Density inequalities against level counting for Lv

In atomic units and in the continuum, 116 electrons around a fixed charge 116 have H = Σ (pᵢ²/2 − 116/rᵢ) + Σ 1/rᵢⱼ, with 6670 pairs. Bound the lowest energy E.

Final and intermediate bounds are rounded outwards (lower ones down, upper ones up) unless marked ≈, with the constant K rounded down. Gaps come from the printed bounds.

1. No repulsion. The kinetic energy at density ρ is at least K∫ρ^(5/3) (Lieb–Thirring), with K = 2.23 (Frank, Hundertmark, Jex and Nam), and Kρ^(5/3) − Wρ ≥ −cW₊^(5/2) with c = 0.4(0.6/K)^(3/2). Here c ≤ 0.0559. Write 116/r = W + 116/0.42, so that W > 0 only for r < 0.42 and ∫W₊^(5/2) = (5π²/4)·116^(5/2)·√0.42 ≤ 1159000. Then E ≥ −0.0559·1159000 − 116·116/0.42 ≥ −96900.

2. Screening. By Lieb and Oxford, Σ 1/rᵢⱼ averages at least the Hartree energy D less 1.68∫ρ^(4/3). Since 1.68ρ^(4/3) ≤ 0.05ρ^(5/3) + 0.84²ρ/0.05, that costs 0.84²·116/0.05 ≤ 1637 and leaves K = 2.18, with c ≤ 0.0578. By convexity D ≥ ∫ρu/r − ½∫u′²dr for any u(r) with u(0) = 0.
Take u = 116 − 116(1 − x)² for x = r/0.38 below 1, and u = 116 beyond. Then (116 − u)/r = W, with W = 116(1 − x)²/r inside and W = 0 outside.
½∫u′²dr = (116²·4/3)/0.76 ≤ 23610 and ∫W₊^(5/2) = 4π·(512/693)·116^(5/2)·√0.38 ≤ 829500, so
E ≥ −0.0578·829500 − 23610 − 1637 ≥ −73200.
With u = 116 − 116e^(−6.8r) the potential left over has rW = 116e^(−6.8r).
½∫u′²dr = 116²·6.8/4 ≤ 22880 and ∫W₊^(5/2) = 4π·116^(5/2)·√(π/17) ≤ 782900, so
E ≥ −0.0578·782900 − 22880 − 1637 ≥ −69800.

3. Counting levels instead. Without repulsion the electrons fill the shells −6728/n² as 2, 8, 18, 32, 50, 6, and E ≥ −6728·(2 + 8/4 + 18/9 + 32/16 + 50/25 + 6/36) = −205204/3 ≥ −68500.

4. A trial state. For this bound, take the filling 1s² 2p⁶ 2s² 3d¹⁰ 3s² 3p⁶ 4f¹⁴ 4s² 4p⁶ 4d¹⁰ 5g¹⁸ 5s² 5p⁶ 5d¹⁰ 5f¹⁴ 6h⁶, which needn't be the atom's own. Average over determinants and drop exchange. By Newton's theorem each pair repels by at most ⟨1/r⟩ of its later member, so each subshell sees a point charge Z* and can be hydrogenic. Within a nodeless one there is a further factor 1 − C(4n, 2n)/16ⁿ, at most 5/8 for 1s, 0.73 for 2p, 0.78 for 3d, 0.81 for 4f, 0.83 for 5g and 0.84 for 6h. Some combination of hydrogenic 4f and 5f is orthogonal to the 4f already chosen, and serves as 5f with energy at most −Z*²/50; likewise for 2s, 3s, 3p, 4s, 4p, 4d, 5s, 5p and 5d.
1s²: Z* = 116 − 5/16 = 115.6875, energy −2·115.6875²/2 ≤ −13383
2p⁶: Z* = 116 − 2 − 2.5·0.73 = 112.175, energy −6·112.175²/8 ≤ −9437
2s²: Z* = 116 − 8 − 0.5 = 107.5, energy −2·107.5²/8 ≤ −2889
3d¹⁰: Z* = 116 − 10 − 4.5·0.78 = 102.49, energy −10·102.49²/18 ≤ −5835
3s²: Z* = 116 − 20 − 0.5 = 95.5, energy −2·95.5²/18 ≤ −1013
3p⁶: Z* = 116 − 22 − 2.5 = 91.5, energy −6·91.5²/18 ≤ −2790
4f¹⁴: Z* = 116 − 28 − 6.5·0.81 = 82.735, energy −14·82.735²/32 ≤ −2994
4s²: Z* = 116 − 42 − 0.5 = 73.5, energy −2·73.5²/32 ≤ −337
4p⁶: Z* = 116 − 44 − 2.5 = 69.5, energy −6·69.5²/32 ≤ −905
4d¹⁰: Z* = 116 − 50 − 4.5 = 61.5, energy −10·61.5²/32 ≤ −1181
5g¹⁸: Z* = 116 − 60 − 8.5·0.83 = 48.945, energy −18·48.945²/50 ≤ −862
5s²: Z* = 116 − 78 − 0.5 = 37.5, energy −2·37.5²/50 ≤ −56
5p⁶: Z* = 116 − 80 − 2.5 = 33.5, energy −6·33.5²/50 ≤ −134
5d¹⁰: Z* = 116 − 86 − 4.5 = 25.5, energy −10·25.5²/50 ≤ −130
5f¹⁴: Z* = 116 − 96 − 6.5 = 13.5, energy −14·13.5²/50 ≤ −51
6h⁶: Z* = 116 − 110 − 2.5·0.84 = 3.9, energy −6·3.9²/72 ≤ −1.2
The sum is −41998.2, and rounding up, E ≤ −41900.

Result: −68500 ≤ E ≤ −41900. Relative to the trial state's total binding, 41900, the gaps are 131% (Lieb–Thirring), 74.7% (quadratic screening), 66.6% (exponential screening) and 63.5% (bare shells). A numerical mean field gives −44500 (uncertified), 24000 above the lower bound and 2600 below the upper. Steps 1 and 3 bound the same operator, and step 1 is 28400 lower. With its radius retuned it scales as 1/K, so the semiclassical K = 2.871 would give −96900·2.23/2.871 ≈ −75300. Screening wins back 27100, which is less than that loss of 28400.